At which order in the interaction does each density-matrix bound fail? Plumbane (PbH₄), (8e, 8o)

The model geometry is Td, with these bond lengths in Å: each Pb–H 1.76. H is the Coulomb Hamiltonian of 8 electrons in the 8 active orbitals of a ¹A₁ CASSCF/def2-SVP (core potential on Pb) solution, with 9 inner orbitals (4 a₁, 1 a₂, 2 b₁, 2 b₂) kept full. The orbitals listed are the canonical Hartree–Fock orbitals of this H. This finite model is defined by its integrals in double precision, and its lower bounds say nothing about the continuum.

Orbitals (C2v labels; main atomic weights):
1 (a₁): σ(Pb–H); Pb 6s 60%, H 1s 38%
2 (a₁): σ(Pb–H); H 1s 58%, Pb 6p 40%
3 (b₁): σ(Pb–H1, Pb–H2); H1/H2 1s 58%, Pb 6p 40%
4 (b₂): σ(Pb–H3, Pb–H4); H3/H4 1s 58%, Pb 6p 40%
5 (a₁): σ*(Pb–H); H 1s 58%, Pb 6s 39%
6 (a₁): σ*(Pb–H); Pb 6p 54%, H 1s 41%
7 (b₁): σ*(Pb–H1, Pb–H2); Pb 6p 54%, H1/H2 1s 41%
8 (b₂): σ*(Pb–H3, Pb–H4); Pb 6p 54%, H3/H4 1s 41%

The determinant Φ with occupations |22220000⟩ lies at −194.0645 hartree. E is H's lowest singlet eigenvalue, in millihartree (mEh) from there, and −E will be called the correlation energy. Now let F be Φ's Fock operator and H(λ) = F + λ(H − F), with integrals again in double precision. E(λ) is its lowest singlet eigenvalue minus ⟨Φ|H(λ)|Φ⟩. How do the lower bounds on E(λ)/λ² depend on λ?

Energy bounds are rounded outwards (lower ones down, upper ones up). The gaps and percentages that follow come from the printed numbers.

⟨H⟩ is linear in the one- and two-electron density matrices (the moments), so its minimum under conditions that every state obeys is a lower bound, here certified in interval arithmetic. The minimizing moments are called the optimum. With annihilators a, occupations n = a†a and their total N, ⟨B†B⟩ ≥ 0 for any linear combination B of monomials aa (D), a†a† (Q) or a†a (G). For aaa (T1) or a†aa (T2), the three-electron terms cancel in ⟨B†B + BB†⟩ ≥ 0. The moments are spin-invariant, and obey the sum rules ⟨X(N − 8)⟩ = ⟨XS_z⟩ = 0 for X = 1 or a†a.

The orbital energies are −712, −433, −433, −433, 269, 435, 435, 435 mEh. As λ → 0, E/λ² tends to the MP2 energy. In it, moving electrons i,j → a,b gives −c(x² + y² − xy)/Δ, with the repulsion integrals x = (i,a|j,b) and y = (i,b|j,a), the rise Δ in orbital energies, and c = 1, 2 or 4 orderings of the indices. The largest terms are:
2,3 → 5,7: (2,5|3,7) = 39 and (2,7|3,5) = 39, so −4×(39² + 39² − 39×39)/1570 = −3.9
2,4 → 5,8: (2,5|4,8) = 39 and (2,8|4,5) = 39, so −4×(39² + 39² − 39×39)/1570 = −3.9
3,3 → 7,7: (3,7|3,7) = 72, so −72²/1736 = −3.0
4,4 → 8,8: (4,8|4,8) = 72, so −72²/1736 = −3.0
2,4 → 6,8: (2,6|4,8) = 28 and (2,8|4,6) = 36, so −4×(28² + 36² − 28×36)/1736 = −2.5
2,3 → 6,7: (2,6|3,7) = −28 and (2,7|3,6) = −36, so −4×(28² + 36² − 28×36)/1736 = −2.5
1,2 → 5,6: (1,5|2,6) = −34 and (1,6|2,5) = −28, so −4×(34² + 28² − 34×28)/1849 = −2.1
From unrounded integrals, all terms add up to −42.81 (uncertified).

Bounds on E/λ², from above by the numerically exact full-CI state Ψ, with each gap as a share of that correlation energy. Pauli caps each spin orbital at one electron, and – was not solved.
λ | weight of Φ | upper | D+Pauli | DQ | DG | DQG | DQG+T1 | DQG+T1+T2
1/32 | 0.99997 | −43.307 | −35314 (81443%) | −126.7 (193%) | −50.35 (16%) | −48.56 (12%) | −44.579 (2.9%) | –
1/16 | 0.99990 | −43.817 | −17901 (40754%) | −126.5 (189%) | −50.95 (16%) | −49.13 (12%) | −45.083 (2.9%) | –
1/8 | 0.9996 | −44.8764 | −9186 (20370%) | −126.3 (181%) | −52.22 (16%) | −50.32 (12%) | −46.131 (2.8%) | −44.8769 (0.0011%)
1/4 | 0.9980 | −47.1601 | −4815 (10110%) | −125.8 (167%) | −54.95 (17%) | −52.88 (12%) | −48.394 (2.6%) | −47.1618 (0.0036%)
1/2 | 0.9903 | −52.5183 | −2617 (4883%) | −125.5 (139%) | −61.43 (17%) | −58.91 (12%) | −53.749 (2.3%) | −52.5268 (0.016%)
1 | 0.937 | −67.9111 | −1527 (2149%) | −130.0 (91%) | −80.35 (18%) | −76.49 (13%) | −69.603 (2.5%) | −67.9787 (0.10%)
2 | 0.297 | −143.32 | −959 (569%) | −553 (286%) | −175.1 (22%) | −165.3 (15%) | −151.84 (5.9%) | −146.98 (2.6%)
−1/2 | 0.9954 | −36.1941 | −4604 (12620%) | −152.1 (320%) | −42.06 (16%) | −40.62 (12%) | −37.600 (3.9%) | −36.1984 (0.012%)
−1 | 0.986 | −31.4220 | −2728 (8582%) | −705 (2144%) | −36.65 (17%) | −35.41 (13%) | −32.965 (4.9%) | −31.4375 (0.049%)
seconds at λ = 1 | – | – | 0.07 | 0.1 | 0.1 | 0.2 | 0.3 | 1.9

If a gap in E goes as λᵖ, then doubling λ multiplies the gap in E/λ² by 2ᵖ⁻².
conditions | λ | p
D+Pauli | 1/32 to 1/16 | 2 + log₂(17857.183/35270.693) = 1.0
DQ | 1/32 to 1/16 | 2 + log₂(82.683/83.393) = 2.0
DG | 1/32 to 1/16 | 2 + log₂(7.133/7.043) = 2.0
DQG | 1/32 to 1/16 | 2 + log₂(5.313/5.253) = 2.0
DQG+T1 | 1/32 to 1/16 | 2 + log₂(1.266/1.272) = 2.0
DQG+T1+T2 | 1/4 to 1/2 | 2 + log₂(0.0085/0.0017) = 4.3
To judge by these couplings: D+Pauli fails already at first order; DQ, DG, DQG and DQG+T1 get the second-order (MP2) term wrong; DQG+T1+T2 has an error that falls much faster than λ².

An eigenvalue is the least value of a condition's mean square over B with coefficients of norm 1. These are uncertified, like the moments below (– if above −10⁻⁵).
λ | 1/8 | 1/4 | 1/2 | 1 | 2 | −1/2 | −1
G at the DQ optimum | −0.0041 | −0.016 | −0.062 | −0.26 | −2.3 | −0.045 | −3.0
T1 at the DQG optimum | −0.00007 | −0.00032 | −0.0015 | −0.0093 | −0.088 | −0.00077 | −0.0021
T2 at the DQG optimum | −0.00012 | −0.00053 | −0.0025 | −0.015 | −0.12 | −0.0013 | −0.0038

At λ = 1/4, the DQ optimum violates G, for example on orbitals 1, 2 [σ(Pb–H)]. Take B₁ = a†₁↑a₂↑ and B₂ = a†₂↓a₁↓.
rounded mean of | Ψ | DQ
B₁†B₁ = (1−n₁↑)n₂↑ = n₂↑ − n₁↑n₂↑ | 0.0002 | 0.0000
B₂†B₂ = n₁↓(1−n₂↓) = n₁↓ − n₁↓n₂↓ | 0.0006 | 0.0000
B₁†B₂ = a†₂↑a₁↑a†₂↓a₁↓ = a†₂↑a†₂↓a₁↓a₁↑ | 0.0001 | 0.0012
In the last column B₁ has a mean square of about zero, which by Cauchy–Schwarz leaves no room for such a cross term. For B = B₁ − B₂, ⟨B†B⟩ = 0.0000 + 0.0000 − 2×0.0012 = −0.0024, against 0.0006 in Ψ.

At λ = 1/4, the DQG optimum violates T1, for example on orbitals 1 [σ(Pb–H)], 7 [σ*(Pb–H1, Pb–H2)] and 8 [σ*(Pb–H3, Pb–H4)]. For B = a₈↓a₇↑a₁↑ (braces are anticommutators), {B†, B} = n₁↑n₇↑n₈↓ + (1−n₁↑)(1−n₇↑)(1−n₈↓) = 1 − n₁↑ − n₇↑ − n₈↓ + n₁↑n₇↑ + n₁↑n₈↓ + n₇↑n₈↓ has the mean 0.00014 in Ψ, but −0.00009 in that optimum.

At λ = 2, the DQ optimum violates G, for example on orbitals 1 [σ(Pb–H)] and 5 [σ*(Pb–H)]. For B = a†₅↑a₁↑, B†B = n₁↑(1−n₅↑) = n₁↑ − n₁↑n₅↑ has the mean 0.571 in Ψ, but −1.000 in that optimum.

At λ = 2, the DQG optimum violates T1, for example on orbitals 2 [σ(Pb–H)], 3 [σ(Pb–H1, Pb–H2)], 5, 6 [σ*(Pb–H)] and 7 [σ*(Pb–H1, Pb–H2)]. Take B₁ = a₇↑a₆↑a₃↑, B₂ = a₇↑a₃↑a₂↑ and B₃ = a₇↑a₅↑a₃↑.
rounded mean of | Ψ | DQG
{B₁†, B₁} = n₃↑n₆↑n₇↑ + (1−n₃↑)(1−n₆↑)(1−n₇↑) = 1 − n₃↑ − n₆↑ − n₇↑ + n₃↑n₆↑ + n₃↑n₇↑ + n₆↑n₇↑ | 0.098 | 0.122
{B₂†, B₂} = n₂↑n₃↑n₇↑ + (1−n₂↑)(1−n₃↑)(1−n₇↑) | 0.037 | 0.010
{B₃†, B₃} = n₃↑n₅↑n₇↑ + (1−n₃↑)(1−n₅↑)(1−n₇↑) | 0.045 | 0.007
{B₁†, B₂} = −[n₃↑n₇↑ − (1−n₃↑)(1−n₇↑)]a†₆↑a₂↑ = (1 − n₃↑ − n₇↑)a†₆↑a₂↑ | 0.012 | 0.026
{B₁†, B₃} = [n₃↑n₇↑ − (1−n₃↑)(1−n₇↑)]a†₆↑a₅↑ = −(1 − n₃↑ − n₇↑)a†₆↑a₅↑ | 0.043 | 0.041
{B₂†, B₃} = −[n₃↑n₇↑ − (1−n₃↑)(1−n₇↑)]a†₂↑a₅↑ = (1 − n₃↑ − n₇↑)a†₂↑a₅↑ | −0.004 | −0.013
For B = B₁ − 2B₂ − 2B₃, the last column gives ⟨B†B + BB†⟩ = 0.122 + 4×0.010 + 4×0.007 − 4×0.026 − 4×0.041 − 8×0.013 = −0.182, against 0.174 in Ψ.

At λ = −1, the DG optimum violates Q, for example on orbitals 1, 2 [σ(Pb–H)] and 5, 6 [σ*(Pb–H)]. Take B₁ = a†₅↑a†₆↓, B₂ = a†₅↓a†₆↑, B₃ = a†₁↑a†₂↓ and B₄ = a†₁↓a†₂↑.
rounded mean of | Ψ | DG
B₁†B₁ = (1−n₅↑)(1−n₆↓) = 1 − n₅↑ − n₆↓ + n₅↑n₆↓ | 0.99263 | 0.99449
B₂†B₂ = (1−n₅↓)(1−n₆↑) = 1 − n₅↓ − n₆↑ + n₅↓n₆↑ | 0.99263 | 0.99449
B₃†B₃ = (1−n₁↑)(1−n₂↓) = 1 − n₁↑ − n₂↓ + n₁↑n₂↓ | 0.00028 | 0.00181
B₄†B₄ = (1−n₁↓)(1−n₂↑) = 1 − n₁↓ − n₂↑ + n₁↓n₂↑ | 0.00028 | 0.00181
B₁†B₂ = a₆↓a₅↑a†₅↓a†₆↑ = a†₅↓a†₆↑a₆↓a₅↑ | −0.00088 | −0.00112
B₁†B₃ = a₆↓a₅↑a†₁↑a†₂↓ = a†₁↑a†₂↓a₆↓a₅↑ | −0.01275 | −0.02610
B₁†B₄ = a₆↓a₅↑a†₁↓a†₂↑ = a†₁↓a†₂↑a₆↓a₅↑ | 0.00962 | 0.02094
B₂†B₃ = a₆↑a₅↓a†₁↑a†₂↓ = a†₁↑a†₂↓a₆↑a₅↓ | 0.00962 | 0.02094
B₂†B₄ = a₆↑a₅↓a†₁↓a†₂↑ = a†₁↓a†₂↑a₆↑a₅↓ | −0.01275 | −0.02610
B₃†B₄ = a₂↓a₁↑a†₁↓a†₂↑ = a†₁↓a†₂↑a₂↓a₁↑ | −0.00027 | −0.00008
For B = B₁ − B₂ + 18B₃ − 18B₄, the last column gives ⟨B†B⟩ = 0.99449 + 0.99449 + 324×0.00181 + 324×0.00181 + 2×0.00112 − 36×0.02610 − 36×0.02094 − 36×0.02094 − 36×0.02610 + 648×0.00008 = −0.17094, against 0.73278 in Ψ.

The DQ gap is 5.0 times the DG gap with repulsion (λ = 1), and 129 times it with attraction (λ = −1).